The Hartree–Fock weight in triplet PH, from energy moments

PH has a bond of 1.43 Å, with z pointing from P to H. Ĥ is the Coulomb Hamiltonian of 6 electrons in all 10 6-31G orbitals outside a frozen core of 10 electrons, where Hartree–Fock (ROHF) fills 4σ² 5σ² 2π². Its rounded integrals define a finite-basis problem, not the continuum one. Energies are in mEh, with totals counted from E(ROHF) = −341.241 Eh. The spin-averaged Fock levels are 4σ −782 (75% on P), 5σ −448 (69% on P), 2π −162 (100% on P), 6σ 198, 7σ 374, 8σ 458, 3π 469 and 9σ 1132. Percentages are uncertified weights of orbitals on atoms and, below, of vectors in excitations i → a of the ROHF determinant (only the largest are listed).

ψ is the lowest of 1732 ³A₂ states (in C₂v), with energy E₀. Bound w = |⟨Φ|ψ⟩|², for the ROHF determinant Φ, from its Lanczos coefficients a_k (diagonal) and b_k, which encode its energy moments, and a sharp floor under the second level. Bounds are rounded outwards. Widths are taken from the printed bounds; other table entries, intermediate steps and diagnostics use unrounded values.

As exceptions, (V/D)², the share of the variance and the share of the slack come from the printed numbers.

The second ³A₂ level (91% 5σ → 6σ), rounded down, is β = 286. A verified Cholesky factorization of Ĥ − β plus a rank-one term proves that only ψ lies below it (this step needs the whole matrix, and is not timed below). So w is Φ's whole weight below 286. These are the heaviest excitations in ψ, each with the norm V and mean energy D of its part of ĤΦ, and the first-order weight (V/D)² (all uncertified):
excitation | coupling V | energy D | (V/D)² | weight in ψ
5σ² → 6σ² | 73 | 829 | 0.0078 | 0.0076
4σ → 6σ | 51 | 729 | 0.0049 | 0.0052
5σ 2π → 8σ 3π | 74 | 1248 | 0.0035 | 0.0029
4σ 2π → 7σ 3π | 67 | 1457 | 0.0021 | 0.0019
5σ² → 6σ 9σ | 60 | 1743 | 0.0012 | 0.0016

Their V² make up 34% of the variance, b₁² = 251.43². With a₁ = 0, Cantelli's inequality gives w ≥ 286²/(286² + 251.43²) ≈ 0.564. Next, a₂ = 1681.63, so the Ritz values are 840.815 ∓ √(840.815² + 251.43²) = −36.79 and 1718.42. As E₀ is below the first, averaging (Ĥ − 1718.42)² in Φ gives w ≤ (251.43² + 1718.42²)/1755.21² ≈ 0.980 (Gauss). For the other side, the pivots of the Lanczos matrix minus β start from d₁ = −286, with d₂ = 1681.63 − 286 + 251.43²/286 = 1616.7. Closing the chain with a* = β + b₂²/d₂ = 286 + 704.11²/1616.7 = 592.7 makes β an eigenvalue, with the levels −63.8, 286 and 2052.1 (Gauss–Radau) and the lowest eigenvector (1, −0.2539, 0.2723). No spectrum with these moments has less weight below β (Chebyshev–Markov–Stieltjes), so w ≥ 1/(1 + 0.2539² + 0.2723²) ≈ 0.878.

Repeating this for 10 steps (11 ms to find a_k and b_k), the lowest levels also enclose E₀ (Lehmann, Ritz). The last column uses the uncertified w = 0.96484:
k | a_k | b_k | d_k | a* | E₀ ≥ | E₀ ≤ | w ≥ | w ≤ | width/(1 − w)
1 | 0 | 251 | −286 | 65 | −221.1 | 0 | 0.564 | 1 | 12
2 | 1682 | 704 | 1617 | 593 | −63.9 | −36.7 | 0.878 | 0.980 | 2.9
3 | 2132 | 868 | 1539 | 775 | −47.3 | −42.2 | 0.944 | 0.970 | 0.74
4 | 2531 | 1316 | 1756 | 1272 | −44.8 | −43.2 | 0.9579 | 0.9670 | 0.26
5 | 2995 | 1172 | 1723 | 1084 | −44.02 | −43.60 | 0.9625 | 0.9656 | 0.088
6 | 3464 | 1455 | 2380 | 1176 | −43.79 | −43.67 | 0.96424 | 0.96516 | 0.026
7 | 3169 | 1590 | 1993 | 1554 | −43.738 | −43.699 | 0.96466 | 0.96502 | 0.010
8 | 3075 | 1476 | 1521 | 1719 | −43.726 | −43.709 | 0.96478 | 0.96495 | 0.0048
9 | 3077 | 1622 | 1358 | 2222 | −43.7218 | −43.7151 | 0.964817 | 0.964896 | 0.0022
10 | 3374 | 1447 | 1151 | 2105 | −43.7208 | −43.7182 | 0.964829 | 0.964863 | 0.00097

At k = 3, 80% of the slack is in the lower bound, whose spectrum puts 0.033 at 286. The true second level has 0.00049, and the heaviest excited levels have 0.0074 at 703 (48% 4σ → 6σ), 0.0016 at 815 (23% 5σ² → 6σ²) and 0.0025 at 1404 (12% 4σ 5σ → 7σ 8σ), uncertified. Lowering β to 121 or 22 would leave w ≥ 0.890 or 0.643. Knowing E₀ = −43.72 would give Eckart's w ≥ 286/329.72 ≈ 0.867, and Gordon's w ≤ 1/(1 + (43.72/251.43)²) ≈ 0.971, and then [0.951, 0.967] at k = 2, [0.9621, 0.9653] at k = 3 and [0.96402, 0.96497] at k = 4.

Varying P–H, with new orbitals each time:
P–H | b₁ | a₂ | b₂ | β | w ≥ (Cantelli) | w at k = 2 | w later | heaviest excitation
1.20 Å | 254 | 1907 | 781 | 366 | 0.675 | [0.914, 0.984] | [0.9687, 0.9736] at k = 4 | 0.39% 4σ → 6σ
1.43 Å | 251 | 1682 | 704 | 286 | 0.564 | [0.878, 0.980] | [0.9625, 0.9656] at k = 5 | 0.76% 5σ² → 6σ²
1.70 Å | 247 | 1480 | 686 | 185 | 0.358 | [0.772, 0.975] | [0.9437, 0.9487] at k = 6 | 2.1% 5σ² → 6σ²
1.90 Å | 245 | 1373 | 701 | 122 | 0.198 | [0.625, 0.971] | [0.9184, 0.9217] at k = 9 | 3.9% 5σ² → 6σ²
2.30 Å | 245 | 1232 | 741 | 29 | 0.013 | [0.205, 0.965] | [0.8105, 0.8146] at k = 13 | 9.6% 5σ² → 6σ²

So w falls at each step from 1.20 Å to 2.30 Å.